Gap at charge neutrality of a Dirac cone in a square superlattice with plane group p4gm

In the infinite plane, H = σ·p + U + mσz with p = −i∇ and

U = 0.6 C₂
m = 0.3 + 0.8 C₁
C₁ = sin 2x sin y − sin x sin 2y
C₂ = cos 2x cos 2y

The coordinates are the phases of the reciprocal basis vectors b₁ and b₂, the second anticlockwise of the first, and energies are in units of ħ|b₁| times the cone's velocity. Reciprocal vectors G = (h, j) have integer entries, and |G|² = h² + j². Number the bands in order as …, −1, 1, …, continuing from the bare cones. Bound Δ = min E₁(k) − max E₋₁(k).

Bounds, including those on ‖W‖ and |k| below, are rounded outwards (lower ones down, upper ones up). Percentages and bounds on Δ come from the printed numbers.

Subdivision bounds the two entries of W = U + mσz: −0.9 ≤ 0.3 + 0.8 C₁ + 0.6 C₂ ≤ 1.67 and −1.5 ≤ −0.3 − 0.8 C₁ + 0.6 C₂ ≤ 1.07. So ‖W‖ ≤ 1.67.

H has no lowest level, so a truncated matrix A gives no bound by itself. In the window |E| < 0.79, and for |k| ≤ 0.708, an omitted wave keeps a margin d = |G| − 0.708 − 1.67 − 0.79. If every d is positive, the omitted block of H − E has an inverse between ±1/d, even while W is being switched on. So by the Schur complement, with N states kept, bands −1 and 1 lie between levels N/2 and N/2 + 1 of A − R and the same levels of A + R, where R = Σ W|p⟩⟨p|W/d over the omitted states. A bound counts only if it falls inside the window. Where a coarse search puts the edges:

states | least d | E₋₁ at Γ, in A | certified | E₁ at Γ, in A | certified
18 | (√4 − 0.708) − 2.46 ≈ −1.17 | −0.3000 | no bound | 0.3000 | no bound
42 | (√8 − 0.708) − 2.46 ≈ −0.34 | −0.2650 | no bound | 0.2651 | no bound
90 | (√16 − 0.708) − 2.46 ≈ 0.83 | −0.2602 | [−0.276, −0.244] | 0.2602 | [0.242, 0.277]
162 | (√26 − 0.708) − 2.46 ≈ 1.93 | −0.26120 | [−0.26151, −0.26088] | 0.26119 | [0.26089, 0.26150]
274 | (√45 − 0.708) − 2.46 ≈ 3.54 | −0.26114 | [−0.26115, −0.26113] | 0.26114 | [0.26113, 0.26115]

In A, E₋₁ is too low with 18, 42 or 162 states and too high with 90 states, and E₁ is too low with 90 states and too high with 18, 42 or 162 states. The lattice's symmetries, with the spin turned to match and time reversed for each reflection, leave 1/8 of the zone, a triangle with corners Γ = (0, 0), X = (1/2, 0) and M = (1/2, 1/2).

k | bare cones | E₋₁ | E₁
Γ | 0, 0 | [−0.262, −0.261] | [0.261, 0.262]
X | −0.50, 0.50 | [−0.531, −0.530] | [0.529, 0.530]
M | −0.71, 0.71 | [−0.685, −0.684] | [0.684, 0.685]

A is affine in k. On a triangle, the top Ritz value of A + R in the centre's states up to band −1 is convex, and so greatest at a corner. Six triangles give E₋₁ ≤ −0.254:

corners | top Ritz value there
Γ, (1/8, 0), (1/16, 1/16) | −0.254, −0.279, −0.271
(1/16, 1/16), (1/8, 0), (1/8, 1/8) | −0.271, −0.279, −0.302
(1/8, 0), (1/4, 0), (1/8, 1/8) | −0.281, −0.340, −0.296
(1/8, 1/8), (1/4, 0), (1/4, 1/4) | −0.301, −0.327, −0.405
(1/4, 0), X, (1/4, 1/4) | −0.339, −0.510, −0.381
(1/4, 1/4), X, M | −0.405, −0.471, −0.645

For E₁, add to A − R a large multiple of the projector on the centre's states up to band −1. By its rank, the least eigenvalue is still at most the level that bounds E₁. That is concave, and so least at a corner. Six triangles give E₁ ≥ 0.254:

corners | least eigenvalue there
Γ, (1/8, 0), (1/16, 1/16) | 0.254, 0.279, 0.270
(1/16, 1/16), (1/8, 0), (1/8, 1/8) | 0.271, 0.279, 0.302
(1/8, 0), (1/4, 0), (1/8, 1/8) | 0.281, 0.340, 0.296
(1/8, 1/8), (1/4, 0), (1/4, 1/4) | 0.301, 0.327, 0.404
(1/4, 0), X, (1/4, 1/4) | 0.339, 0.510, 0.381
(1/4, 1/4), X, M | 0.405, 0.470, 0.644

Conversely, E₋₁ ≥ −0.261147 at Γ and E₁ ≤ 0.261146 there too, so Δ ≤ 0.522293. The slack is the distance to that, as a share of its size. Now bisect the worst cell repeatedly, each half keeping its parent's bound if that is better.

triangles | max E₋₁ ≤ | min E₁ ≥ | Δ ≥ | slack | time
6 + 6 | −0.254 | 0.254 | 0.508 | 2.7% | 1.8 s
24 + 24 | −0.261135 | 0.261132 | 0.522267 | 0.0050% | 7.3 s

So 0.522267 ≤ Δ ≤ 0.522293. Discarding the cells whose bounds rule them out puts the maximum within 0.0056 of Γ and the minimum within 0.0056 of Γ, up to symmetry.